Hydrogen in a hard sphere with a field gradient

In atomic units and without spin, H = ½p² − 1/r + 0.9(2z² − x² − y²) in the continuum ball r < 2, with ψ = 0 at its wall. Enclose E, the lowest level with L_z = 1 and even parity in z. Levels are counted within that sector.

Bounds are rounded outwards (lower ones and floors down, upper ones up). Gaps come from the printed numbers.

Split off U = 0.9(2z² − x² − y²), which is at least −3.6 in the ball. The rest separates, and local energies bound its first levels:
level | orbital | at least | with U = −3.6
1 | 2p | 1.576 | −2.024
2 | 4f | 5.342 | 1.742
3 | 3p | 6.269 | 2.669
4 | 6h | 10.245 | 6.645

Try f = r(2 − r)Y(1, 1), where Y(ℓ, m) are normalized spherical harmonics with Condon–Shortley signs.
  (2z² − x² − y²)Y(1, 1) = r²[−(2/5)Y(1, 1) + (6√14/35)Y(3, 1)], and ⟨r²⟩ = 5/3.
With ⟨½p²⟩ = 21/8 and ⟨1/r⟩ = 7/8, E ≤ 2.625 − 0.875 − 0.6 ≤ 1.150, and the variance is 2.798. Temple's bound E ≥ ⟨H⟩ − variance/(ρ − ⟨H⟩) needs a floor ρ under level 2 but above ⟨H⟩, and 1.742 is one.

To raise it, replace U by sU − 3.6(1 − s), so that every level rises with s. A floor ρ for one level then stays valid at larger s. There, each negative root of (H − ρ)v = μ(H − ρ)²v in a basis gives a floor ρ + 1/μ for one of the levels below (Lehmann). With 56 polynomials, and each s chosen beforehand from their Ritz values:
s | floor used | new floors, from level 1 | seconds, given the matrices
1 | 6.645 for level 4 | 0.870, 5.168, 6.400 | 0.003
With ρ = 5.168 as the floor for level 2, the single function f gives about 1.1500 − 2.798/4.018, so E ≥ 0.45.

Lehmann's lower bound is Temple's for the best mixture. Here it and Ritz's upper bound use polynomials in r, x, y and z that vanish at the wall, and Δ ≈ 4.30 is the distance to level 2.
degree | functions | Lehmann from 1.742 | Lehmann from 5.168 | Ritz | gap/Δ | seconds, given the matrices
2 | 1 | −3.6 | 0.45 | 1.16 | 0.17 | 0.003
3 | 2 | −0.4 | 0.84 | 1.07 | 0.053 | 0.003
4 | 4 | 0.34 | 0.854 | 0.904 | 0.012 | 0.003
5 | 6 | 0.807 | 0.8699 | 0.8774 | 0.0017 | 0.004
6 | 9 | 0.832 | 0.8706 | 0.8724 | 4.2e-4 | 0.005
8 | 16 | 0.8696 | 0.870811 | 0.870857 | 1.1e-5 | 0.006
10 | 25 | 0.870814 | 0.8708258 | 0.8708282 | 5.6e-7 | 0.009

The best function has ⟨2z² − x² − y²⟩ ≈ −0.977 (f has −0.667), and its largest weights are 0.9633 on Y(1, 1), 0.0360 on Y(3, 1), 6.4e-4 on Y(5, 1) and 5.8e-6 on Y(7, 1) (uncertified).

Scaling the applied field:
factor | steps in s | level 2's floor before | after | lower | upper
0.1 | 1 | 4.982 | 5.403 | 1.52311 | 1.52312
0.3 | 1 | 4.262 | 5.068 | 1.40431 | 1.40432
0.7 | 1 | 2.822 | 5.364 | 1.12022 | 1.12023
1 | 1 | 1.742 | 5.168 | 0.87082 | 0.87083
1.3 | 2 | 0.662 | 4.943 | 0.59311 | 0.59312